Hydrogen in a three-quarter ball with a harmonic potential: local-energy bounds

In atomic units, H = −½∇² − 1/r + 0.125r² acts in the 3D continuum region r < 3, 0 < φ < 3π/2, with ψ = 0 at r = 3 and ψ = 0 on the flat part of the boundary. The wave function is regular at r = 0. Bound E, the second level with the angular factor (sin θ)^(2/3) sin(2φ/3), from both sides. Levels are counted within that sector.

Bounds, including intermediate ones, are rounded outwards (lower ones down, upper ones up). Gaps and shortfalls come from the printed numbers.

The term 0.125r² is at least 0. Removing the wall at r = 3 lowers every level, to the Coulomb level n = 2/3 + 2 = 8/3, so E ≥ −1²/(2·(8/3)²) ≥ −0.07032. A share 0.25 of the kinetic energy holds −1/r above its level n = 5/3, −0.18/0.25. The other 0.75 sees the empty cavity, whose second level exceeds 2.923, so E ≥ 0.75·2.923 − 0.18/0.25 ≥ 1.472. The tangent 1/r ≤ (115/288)/r² + 72/115 turns the empty cavity's Bessel order 7/6 into 3/4. That function's second positive zero exceeds 6.652, so E ≥ 6.652²/18 − 72/115 ≥ 1.832.

The angular factor is an eigenfunction of the angular Laplacian with eigenvalue −10/9. Put r = 3x and write the radial function as r^(2/3) f(x). On 0 < x < 1,
  Hf = [−12x f″ − 40f′ − (72 − 243x³)f]/(216x).
The boundary condition is f(1) = 0. Any such f with one simple node and a bounded local energy e = Hf/f is the second eigenfunction of H − e, with eigenvalue 0, so E lies between the extremes of e. The node is put at x = 1/2. For e to stay finite, f needs f′(0) = −(9/5)f(0) (the cusp), f″(1) = −(10/3)f′(1) and f″(1/2) = −(20/3)f′(1/2).

The simplest choice is f = 95 − 171x − 505x² + 1455x³ − 1210x⁴ + 336x⁵ = (1 − x)(1 − 2x)(95 + 114x − 353x² + 168x³). Then e = (64832 − 48504x + 10989x² + 27702x³ − 85779x⁴ + 40824x⁵)/(20520 + 24624x − 76248x² + 36288x³), which is least at x = 1 and greatest at x = 0, so 629/324 ≤ E ≤ 3.16.

Degree 7 allows:
  f = (1 − x)(1 − 2x)(45 + 54x − 91x² − 148x³ + 232x⁴ − 80x⁵) = 45 − 81x − 163x² + 233x³ + 494x⁴ − 1072x⁵ + 704x⁶ − 160x⁷,
  f′ = −81 − 326x + 699x² + 1976x³ − 5360x⁴ + 4224x⁵ − 1120x⁶,
  f″ = −326 + 1398x + 5928x² − 21440x³ + 21120x⁴ − 6720x⁵,
  216x·Hf = 22784x − 33000x² − 156017x³ + 416429x⁴ − 384825x⁵ + 131371x⁶ + 131562x⁷ − 260496x⁸ + 171072x⁹ − 38880x¹⁰,
  e = (22784 + 35352x − 95529x² + 59138x³ − 16353x⁴ − 35964x⁵ + 56376x⁶ − 19440x⁷)/(9720 + 11664x − 19656x² − 31968x³ + 50112x⁴ − 17280x⁵).
Expand both polynomials in x^j(1 − x)^(7 − j):
j | numerator | denominator | ratio
0 | 22784 | 9720 | 2.344
1 | 194840 | 79704 | 2.445
2 | 595047 | 254448 | 2.339
3 | 909213 | 384912 | 2.362
4 | 769389 | 299160 | 2.572
5 | 323259 | 123768 | 2.612
6 | 65896 | 27648 | 2.383
7 | 6364 | 2592 | 2.455
The denominators are positive, so f has no other zero and e is a weighted mean of the ratios. Rows 2 and 5, rounded outwards, prove 2.338 ≤ E ≤ 2.612. Subdivision sharpens that to 2.344 ≤ E ≤ 2.508, with e least at x = 0.

The next level in the sector is Δ ≈ 3.00 higher. Polynomials that share a numerical solution's node, near x = 0.4953, are fitted to flatten e about its energy. Checked exactly, they give:
degree | lower | upper | gap/Δ | seconds
7 | 2.396 | 2.496 | 0.033 | 0.01
9 | 2.4459 | 2.4526 | 0.0022 | 0.02
11 | 2.44898 | 2.44933 | 1.2e-4 | 0.03
13 | 2.449141 | 2.449156 | 5.0e-6 | 0.04
16 | 2.449148053 | 2.449148065 | 4.0e-9 | 0.07

At E ≈ 2.449 the eigenfunction's series begins 1 − 1.8x − 3.84x² + 6.40x³ + 5.97x⁴ − 9.66x⁵, and f/45 begins 1 − 1.8x − 3.62x² + 5.18x³ + 11.0x⁴ − 23.8x⁵. The printed f of degree 7 has ⟨r⟩ ≈ 1.590, against 1.600 for the eigenfunction (both uncertified). Its bounds are 0.055 Δ apart, while its mean energy is only 1.6e-4 Δ below E (from unrounded values). With the node held at 1/2, the fit of degree 16 gives only 2.37 ≤ E ≤ 2.52, a gap of 0.050 Δ. The comparison bounds fall short of the best upper bound by 0.84 Δ (free atom), 0.33 Δ (shared kinetic energy) and 0.21 Δ (inverse-square tangent).

Local-energy bounds on the same level as the outer wall moves:
outer wall's r | lower | upper
2.1 | 4.9322 | 4.9323
2.7 | 2.9664 | 2.9665
3 | 2.4491 | 2.4492
3.9 | 1.7221 | 1.7222